A two-dimensional donor in a disc with a magnetic field: local-energy bounds

In effective atomic units, H = ½(−i∇ + A)² − 1/r acts in the 2D continuum region r < 1, with ψ = 0 at r = 1. The vector potential A_φ = 4r describes a uniform field B = 8. States go as e^(imφ). Bound E, the lowest level with m = −1, from both sides. Levels are counted within that sector.

Bounds, including intermediate ones, are rounded outwards (lower ones down, upper ones up). Gaps and shortfalls come from the printed numbers.

Here ½(m/r + A_φ)² = 0.5/r² − 4 + 8r². The terms −4 + 8r² are at least −4. Removing the wall at r = 1 lowers every level, to the Coulomb level n = 1 + 1/2 = 3/2, so E ≥ −1²/(2·1.5²) − 4 ≥ −4.223. A share 0.17 of the kinetic energy holds −1/r above its level n = 3/2, −(2/9)/0.17. The other 0.83 sees the empty cavity, whose lowest level exceeds 7.34, so E ≥ 0.83·7.34 − (2/9)/0.17 − 4 ≥ 0.7850. The tangent 1/r ≤ (7/32)/r² + 8/7 turns the empty cavity's Bessel order 1 into 3/4. That function's first positive zero exceeds 3.491, so E ≥ 3.491²/2 − 8/7 − 4 ≥ 0.9506.

Put r = x and write the radial function as r f(x). On 0 < x < 1,
  Hf = [−x f″ − 3f′ − (2 + 8x − 16x³)f]/(2x).
The boundary condition is f(1) = 0. If f > 0 inside, E lies between the extremes of the local energy e = Hf/f (Barta). For e to stay finite, f needs f′(0) = −(2/3)f(0) (the cusp) and f″(1) = −3f′(1).

Degree 3 allows:
  f = (1 − x)(3 + x − 2x²) = 3 − 2x − 3x² + 2x³,
  f′ = −2 − 6x + 6x²,
  f″ = −6 + 12x,
  2x·Hf = 4x − 8x² + 68x³ − 48x⁴ − 48x⁵ + 32x⁶,
  e = (2 − 2x + 32x² + 8x³ − 16x⁴)/(3 + x − 2x²).
Expand both polynomials in x^j(1 − x)^(4 − j):
j | numerator | denominator | ratio
0 | 2 | 3 | 0.7
1 | 6 | 13 | 0.5
2 | 38 | 19 | 2.0
3 | 74 | 11 | 6.7
4 | 24 | 2 | 12.0
The denominators are positive, so f has no other zero and e is a weighted mean of the ratios. Rows 1 and 4, rounded outwards, prove 0.4 ≤ E ≤ 12.0.

Degree 4 does better:
  f = (1 − x)(9 + 3x − 15x² + 7x³) = 9 − 6x − 18x² + 22x³ − 7x⁴,
  f′ = −6 − 36x + 66x² − 28x³,
  f″ = −36 + 132x − 84x²,
  2x·Hf = 84x − 246x² + 412x³ − 258x⁴ − 232x⁵ + 352x⁶ − 112x⁷,
  e = (42 − 81x + 125x² − 4x³ − 120x⁴ + 56x⁵)/(9 + 3x − 15x² + 7x³).
Expand both polynomials in x^j(1 − x)^(5 − j):
j | numerator | denominator | ratio
0 | 42 | 9 | 4.67
1 | 129 | 48 | 2.69
2 | 221 | 87 | 2.54
3 | 305 | 70 | 4.36
4 | 133 | 26 | 5.12
5 | 18 | 4 | 4.50
Rows 2 and 4 prove 2.54 ≤ E ≤ 5.12. Subdivision sharpens that to 3.19 ≤ E ≤ 4.68, with e least near x = 0.32.

The next level in the sector is Δ ≈ 17.0 higher. Polynomials fitted to flatten e about a numerical solution's energy, checked exactly, give:
degree | lower | upper | gap/Δ | seconds
5 | 3.1 | 4.3 | 0.071 | 0.007
7 | 3.619 | 3.684 | 0.0038 | 0.01
9 | 3.6498 | 3.6518 | 1.2e-4 | 0.01
11 | 3.650814 | 3.650858 | 2.6e-6 | 0.02
14 | 3.65083591 | 3.65083620 | 1.7e-8 | 0.03

At E ≈ 3.651 the eigenfunction's series begins 1 − 0.667x − 1.75x² + 0.913x³ + 1.70x⁴, and f/9 begins 1 − 0.667x − 2x² + 2.44x³ − 0.778x⁴. The printed f of degree 4 has ⟨r⟩ ≈ 0.5152, against 0.5075 for the eigenfunction (both uncertified). Its bounds are 0.088 Δ apart, while its mean energy is only 5.6e-4 Δ above E (from unrounded values). The comparison bounds fall short of the best upper bound by 0.46 Δ (free atom), 0.17 Δ (shared kinetic energy) and 0.16 Δ (inverse-square tangent).

The sector's lowest level of H + g/r is concave in g, with slope ⟨1/r⟩. Local-energy bounds put it above 3.8793 at g = 0.1, above 3.4212 at g = −0.1 and below 3.6509 at g = 0. The two chords give 2.284 ≤ ⟨1/r⟩ ≤ 2.297.